Ground-state energy in 8 dimensions of matter with the Riesz repulsion 1/r¹²

Identical classical particles lie in 8 dimensions at mean density 1, with the pair energy v(r) = 1/r¹². Bound e₀, the infimum of the energy per particle e over all periodic configurations, with any cell and any number of particles in it.

Bounds are rounded outwards (lower ones down, upper ones up). Gaps come from the printed bounds.

The potential is a mixture of Gaussians, v = ∫ exp(−τr²) dμ with dμ = τ⁵ dτ/Γ(6). Each is positive and has a positive transform, so it contributes at least the larger of 0 and [(π/τ)⁴ − 1]/2. So split v at τ = π into the narrow part s = Γ(6, πr²)/(Γ(6) r¹²) and the wide part w, with ŵ(k) = ∫₀^π (π/τ)⁴ exp(−π²k²/τ) dμ. Poisson summation gives
e = b + ½ Σ n s(r) + ½ Σ m ŵ(k),
where n is the mean number of partners at distance r, m ≥ 0 is the Bragg intensity at |k| > 0 (1 for each reciprocal vector of a lattice), and transforms use exp(−2πik·x). Both sums are nonnegative, as in Onsager's argument, so e₀ ≥ b = [ŵ(0) − w(0)]/2 ≈ (4.00579 − 1.33526)/2, which rounds down to 1.33526.

Crystals, with both sums taken over all shells and their tails bounded:
crystal | first two r (n) | ½ Σ n s | first two k (m) | ½ Σ m ŵ | e, at most
E₈ | 1.414 (240), 2 (2160) | 0.7563 | 1.414 (240), 2 (2160) | 0.2014 | 2.2930
D₈ | 1.297 (112), 1.834 (1136) | 1.4208 | 1.091 (16), 1.542 (368) | 0.3245 | 3.0806
A₈ | 1.233 (72), 1.743 (756) | 1.9579 | 1.082 (18), 1.431 (72) | 0.3732 | 3.6664
D₈* | 1.091 (16), 1.542 (368) | 2.58574 | 1.297 (112), 1.834 (1136) | 0.29452 | 4.2156
A₈* | 1.082 (18), 1.431 (72) | 3.19614 | 1.233 (72), 1.743 (756) | 0.34514 | 4.8766
ℤ⁸ | 1 (16), 1.414 (112) | 7.5907 | 1 (16), 1.414 (112) | 0.5898 | 9.5158
Carried to more digits, the first has e ≤ 2.2929455.

The sums can't both be small. For any radial Schwartz function g, Σ n g(r) − Σ m ĝ(k) = ĝ(0) − g(0), so g ≤ s and ĝ ≥ −ŵ give Cohn and Kumar's bound e₀ ≥ b + [ĝ(0) − g(0)]/2. One shell, the same in r and k, satisfies this identity for every cubic in x = πr² times e⁻ˣ if x² − 9x + 15 = 0 and n = m = eˣ/((1/2)x − 1). The larger root is x = 6.791, so r = 1.4703 and n = 371.5. A cubic can thus gain at most (371.5/2)(0.003216 + 0.0009452), which rounds up to 0.773. With x = πr² and y = πk², the transform takes x, x², x³ times e⁻ˣ to 4 − y, 20 − 10y + y², 120 − 90y + 18y² − y³ times e⁻ʸ. So
g = (0.79 + 0.183x + 0.21x² − 0.0283x³) e⁻ˣ has
ĝ = (2.326 + 0.264y − 0.2994y² + 0.0283y³) e⁻ʸ.
Interval arithmetic proves both inequalities for this pair, which gains 0.768: e₀ ≥ 2.10.

Optimized polynomials, verified in the same way. Gaps are relative to the upper bound. The shells (uncertified) are the first with a weight over 0.001 in the relaxed optimum, the cheapest n, m ≥ 0 that obey Poisson's formula to that degree. No configuration need have them.
degree | r (n) | k (m) | lower bound | gap | seconds
3 | 1.47 (372) | 1.47 (372) | 2.108 | 8.1% | 0.05
7 | 1.425 (262), 2.075 (3546) | 1.425 (262), 2.075 (3546) | 2.2572 | 1.6% | 0.07
11 | 1.417 (245), 2.02 (2488) | 1.417 (245), 2.02 (2488) | 2.28448 | 0.37% | 0.1
19 | 1.414 (240), 2.002 (2187) | 1.414 (240), 2.002 (2187) | 2.292309 | 0.028% | 0.1
31 | 1.414 (240), 2 (2161) | 1.414 (240), 2 (2161) | 2.2929207 | 0.0011% | 0.2
So 2.2929207 ≤ e₀ ≤ 2.2929455. Cohn, Kumar, Miller, Radchenko and Viazovska proved the E₈ lattice optimal for every Gaussian, so it is the true ground state here.

On the E₈ crystal, the slack n (s − g)/2 or m (ŵ + ĝ)/2 of the last g is shared as under 0.1% at r = 1.414, under 0.1% at r = 2, 0.2% at r = 2.449, under 0.1% at k = 1.414, 0.1% at k = 2, 0.2% at k = 2.449 and 99.5% farther out.

With the g of degree 31, Σ n (s − g) is at most twice the gap of 2.48×10⁻⁵ in any configuration at least as good as the best crystal here. For r ≤ 1.15, s − g ≥ 0.077, so a particle averages at most 0.00065 partners there, where an ideal gas has 12. For r ≤ 1.25, s − g ≥ 0.013, so a particle averages at most 0.0039 partners there, where an ideal gas has 24. For 1.55 ≤ r ≤ 1.75, s − g ≥ 0.00023, so a particle averages at most 0.22 partners there, where an ideal gas has 222.